Delsarte–Yudin bounds for 80 pure states on ℂP⁵ with the Riesz repulsion 1/r²

N = 80 pure states of a system with 6 levels act as classical particles. Unit vectors x and y have the distance r = √(1 − |⟨x,y⟩|²). The energy E sums 1/r² over all 3160 pairs, and E₀ is its minimum.

Bounds are rounded outwards (lower ones down, upper ones up) after allowing for numerical error, which can move even a round value. Gaps come from the printed bounds, and shares of the gap are rounded so that they add up.

With t = |⟨x,y⟩|², a pair has f(t) = 1/(1 − t). The zonal polynomials of ℂP⁵ are P₁ = (6t − 1)/5, P₂ = (28t² − 14t + 1)/15, P₃ = (120t³ − 108t² + 24t − 1)/35, P₄ = (495t⁴ − 660t³ + 270t² − 36t + 1)/70, … By the addition theorem, each structure factor S_k = 1 + (1/40) Σ_pairs P_k(t) is a sum of squares. For h = Σ c_k P_k,
E = 3200 c₀ − 40 h(1) + Σ_pairs (f − h) + 40 Σ_(k≥1) c_k S_k,
so E₀ ≥ 3200 c₀ − 40 h(1) if h ≤ f and c₁, c₂, … ≥ 0.

Where should h touch f? The uniform moments are ⟨t^j⟩ = 1/6, 1/21, 1/56, … If S₁ to S_m vanished, a particle's 79 partners would have Σ t^j = 80⟨t^j⟩ − 1 = 37/3, 59/21, 3/7, … up to j = m. Rule m, the Gauss or Radau quadrature for these sums, puts w partners at each root t of a polynomial. As f's derivatives are nonnegative, its Hermite interpolant there is an h ≤ f. Each has c_k ≥ 0, and proves E₀ ≥ 40 Σ w f. The last column is the rule's own 1 + Σ w P_(m+1)(t), which no real configuration can make negative. All entries are calculated from the unrounded t and w.
m | polynomial | t (w) | f(t) | lower bound | S_(m+1)
1 | 237t − 37 | 0.156 (79) | 1.185 | 3744.5 | −1.7
2 | t(259t − 59) | 0 (24.86), 0.228 (54.14) | 1.000, 1.295 | 3798.86 | 0.72
At m = 3, 616t² + 7t − 23 has a root outside (0, 1). Rule 2 has S₄ = 1.6, S₅ = 0.57, S₆ = 1.2, S₇ = 0.97, S₈ = 1.0, and nothing negative up to k = 14, so by duality those degrees add nothing.

For an explicit h of degree 2, round the nodes to 0, 0.23, 0.23 (doubled where h is tangent). Calculated unrounded and shown to 5 decimals, f's divided differences are
order 0: 1, 1.2987, 1.2987
order 1: 1.2987, 1.68663
order 2: 1.68663
h = 1 + 1.2987t + 1.68663t(t − 0.23)
= 1 + 0.91078t + 1.68663t²
= 1.23211 + 1.46174 P₁ + 0.90355 P₂.
Here f − h = t(t − 0.23)² f⁽³⁾(ξ)/6 ≥ 0, h(1) = 3.5974 and E₀ ≥ 3798.8.

The best of 885 numerical descents has, numerically, 36 kinds of site, with t from 0 to 0.375. Its verified energy gives 3798.86 ≤ E₀ ≤ 3802.18. Random positions average 3950.0, so the correlation energy (the amount that the upper bound saves) is 147.8. Relative to the correlation energy, the gap is 39% at degree 1 and 2.2% at 2.

Of the remaining gap of 3.32, Σ (f − h) supplies 78.8% (all shares are uncertified, and from unrounded values). Here the trial's pairs are assigned to the relaxed optimum's nearest shell in t:
r | partners, relaxed | partners, trial | share of gap
0.879 | 54.1 | 53.23 | 56.2%
1.000 | 24.9 | 25.78 | 22.6%
The S_k supply 21.2%. Forbidding P_k at degree 2 adds the last column to the relative gap. A 0 means zero within the solvers' tolerance.
k | c_k | relaxed S_k | trial S_k | share of gap | loss
1 | 1.46 | 0 | 0.00054 | 1.0% | 432%
2 | 0.898 | 0 | 0.019 | 20.2% | 37%

No slack term can exceed the gap, so a ground state has every r ≥ 0.39 (by interval bounds on the last f − h; the trial's least is 0.791) and S₁ ≤ 3.32/(40c₁) ≤ 0.057.